An off-centre donor in a parabolic well

The confinement has ω_z = 0.1. In effective atomic units and without spin, H = ½p² + 0.005(z − 2)² − 1/r. Enclose E, the lowest level with L_z = m = 2, in the 3D continuum.

Bounds, including intermediate ones, are rounded outwards (lower ones down, upper ones up). Gaps and percentages come from the printed numbers.

Expanded, H = H₀ − 1/r with H₀ = ½p² + 0.005z² − 0.02z + 0.02. Its spectrum in the sector starts at E₀ = 0.5·0.1 = 0.05.

Dropping the harmonic terms leaves the Coulomb level n = 3, so E ≥ −1/18. Giving 0.435p² to the attraction puts its level n = 3 at −(1/18)/0.87. Then H₀ − 0.435p² starts at 0.05·√0.13 ≥ 0.01802. Together, E ≥ −0.04584. From above, the trial function r² e^(−λr) with nℓ = 3d has ⟨H⟩ = 0.5λ² − (1/3)λ + 0.02 + 0.01/λ², and λ = 0.5 gives E ≤ 0.01834.

To prove E ≥ ε, show that H − ε has no negative eigenvalue. For a share t of the kinetic energy, write H − ε = [t(p² + λ²)/2 − 1/r] + W. The bracket is diagonal in the Sturmians, which are Coulomb functions with the common exponent λ and ⟨1/r⟩ = 1. Its entries are tλn − 1, with n = radial nodes + ℓ + 1, so only the first few are negative. If W ≥ 0, then W ≥ WP(PWP)⁻¹PW for any projector P (Aronszajn), and with P on a few Sturmians that leaves a finite matrix. For one function φ, with w = ⟨s, Wφ⟩ on each Sturmian s, the determinant changes sign, so that one negative eigenvalue is lifted, if ⟨φ, Wφ⟩ + Σw²/(tλn − 1) < 0. Sturmians left out of a table have w = 0.

Take t = 0.9, λ = 0.35 and ε = −0.04. Then H₀ − 0.45p² starts at 0.05·√0.1 ≥ 0.015811. That is at least ε + tλ²/2 = 0.015125, so W ≥ 0. For the single Sturmian φ with nℓ = 3d,
  Wφ = [0.105/r − 0.00125 + 0.005z² − 0.02z]φ.
The table has each operator's element between s and φ at λ = 1. By scaling, w is their sum with the weights −0.00125/0.35 ≈ −0.0035714, 0.005/0.35³ ≈ 0.11662 and −0.02/0.35² ≈ −0.16327, plus 0.105 for s = φ.
s (nℓ) | overlap | z² | z | w | tλn − 1 | w²/(tλn − 1)
3d | 3 | 6 | 0 | 0.7940 | −0.055 | −11.46
4d | −√6/2 | −3√6 | 0 | −0.8526 | 0.26 | 2.796
4f | 0 | 0 | 2√6 | −0.7999 | 0.26 | 2.461
5d | 0 | 6√21/7 | 0 | 0.4581 | 0.575 | 0.3650
5f | 0 | 0 | −√3 | 0.2828 | 0.575 | 0.1391
5g | 0 | 30√7/7 | 0 | 1.322 | 0.575 | 3.039
6d | 0 | −3√14/14 | 0 | −0.09350 | 0.89 | 0.009823
6g | 0 | −3√70/7 | 0 | −0.4182 | 0.89 | 0.1965
The last column and ⟨φ, Wφ⟩ = 0.7940 add up to −1.7 < 0. That lifts the bracket's only negative entry, so E ≥ −0.04.

A mixture φ = Σ c·s does better, at t = 0.72, λ = 0.4 and ε = −0.033. Then H₀ − 0.36p² starts at 0.05·√0.28 ≥ 0.026457. That covers ε + tλ²/2 = 0.0246. With ⟨X⟩ for ⟨s, Xφ⟩ at λ = 0.4,
  w = ⟨s, Wφ⟩ = 0.112·n·c − 0.027⟨1⟩ + 0.005⟨z²⟩ − 0.02⟨z⟩.
s (nℓ) | c | ⟨1⟩ | ⟨z²⟩ | ⟨z⟩ | w | tλn − 1 | w²/(tλn − 1)
3d | 10 | 68.88 | 707.9 | 30.62 | 4.427 | −0.136 | −144.1
4d | 2 | −10.62 | −585.7 | −37.50 | −0.9958 | 0.152 | 6.524
4f | 1 | 10.00 | 468.8 | 231.2 | −2.102 | 0.152 | 29.07
5d | 0 | −9.35414 | 12.4000 | 20.0446 | −0.08633 | 0.44 | 0.017
5f | 0 | −3.536 | −497.2 | −2.187 | −2.347 | 0.44 | 12.52
5g | 0 | 0 | 1048.4 | 57.864 | 4.085 | 0.44 | 37.93
6d | 0 | 0 | 181.6 | −4.092 | 0.9898 | 0.728 | 1.346
6f | 0 | 0 | 234.4 | −37.50 | 1.922 | 0.728 | 5.074
6g | 0 | 0 | 171.7 | −18.30 | 1.225 | 0.728 | 2.061
6h | 0 | 0 | 419.3 | 0 | 2.097 | 0.728 | 6.040
7d | 0 | 0 | −61.37 | 0 | −0.3069 | 1.016 | 0.093
7f | 0 | 0 | −42.79 | 0 | −0.2140 | 1.016 | 0.045
7g | 0 | 0 | −214.6 | 0 | −1.073 | 1.016 | 1.133
7h | 0 | 0 | −121.03 | 0 | −0.6052 | 1.016 | 0.36
Here Σ cw = 40.18 and the last column sums to −41.89. Their total is negative, so E ≥ −0.033.

Now P takes all Sturmians with n ≤ N. The upper bound is Rayleigh–Ritz's in the same shells, with its own λ, and both are checked in interval arithmetic.
N | functions | λ | t | lower | upper | gap/binding | seconds, given λ
3 | 1 | 0.35 | 0.9 | −0.040 | 0.019 | 0.87 | 0.02
4 | 3 | 0.45 | 0.61 | −0.033 | −0.003 | 0.44 | 0.02
5 | 6 | 0.4 | 0.68 | −0.0264 | −0.0089 | 0.26 | 0.02
7 | 15 | 0.5 | 0.46 | −0.0211 | −0.0152 | 0.087 | 0.03
9 | 28 | 0.6 | 0.33 | −0.0188 | −0.01687 | 0.029 | 0.03
12 | 55 | 0.8 | 0.195 | −0.01771 | −0.017439 | 0.0040 | 0.06
16 | 105 | 0.8 | 0.19 | −0.017524 | −0.0174994 | 3.6e-4 | 0.07
22 | 210 | 1 | 0.128 | −0.01750418 | −0.01750323 | 1.4e-5 | 0.3
30 | 406 | 1 | 0.12 | −0.017503354 | −0.017503343 | 1.6e-7 | 0.4
The binding energy obeys 0.067503343 ≤ E₀ − E ≤ 0.067503354, and relative gaps use its lower end. The earlier lower bounds fall short of the best upper one by 56% (free atom), 42% (shared kinetic energy), 33% (one-function projection) and 23% (mixture). For a host like CdTe (mass 0.1, permittivity 10) the energy unit is 27.2 meV, so this level lies about 1.84 meV below E₀.

Perturbation theory from −1/18 adds 0.11 at first order, and −0.1940 (ℓ = 2), −0.2754 (ℓ = 3) and −729/1750 (ℓ = 4) at second order. Its total, −0.832, is below the best lower bound by 1210% of the binding energy.

Keeping only the lowest angular momenta, at N = 22 and the same λ, with t searched afresh:
max ℓ | its weight in ψ at N = 30 (uncertified) | lower | upper
2 | 0.8067 | −0.088 | 0.016
3 | 0.0988 | −0.061 | −0.005
4 | 0.0552 | −0.043 | −0.0096
5 | 0.0253 | −0.029 | −0.0148
6 | 0.0057 | −0.0262 | −0.0154

The best Ritz function's moments (uncertified), with the first trial's in brackets, are ⟨1/r⟩ ≈ 0.124 (0.167), ⟨x² + y²⟩ ≈ 91.6 (48.0), ⟨z²⟩ ≈ 7.46 (8.00) and ⟨z⟩ ≈ 1.68 (0).

Other levels, bounded the same way:
sector | level | lower | upper | level − E ≥ | ≤
m = 0 | 1 | −0.475944 | −0.475935 | −0.458441 | −0.458431
m = 1 | 1 | −0.093437 | −0.093436 | −0.075934 | −0.075932

Varying the offset, which leaves E₀ the same:
offset | binding at least | at most
0.2 | 0.070932 | 0.070933
1.2 | 0.069667 | 0.069668
2 | 0.067503 | 0.067504
2.6 | 0.065370 | 0.065371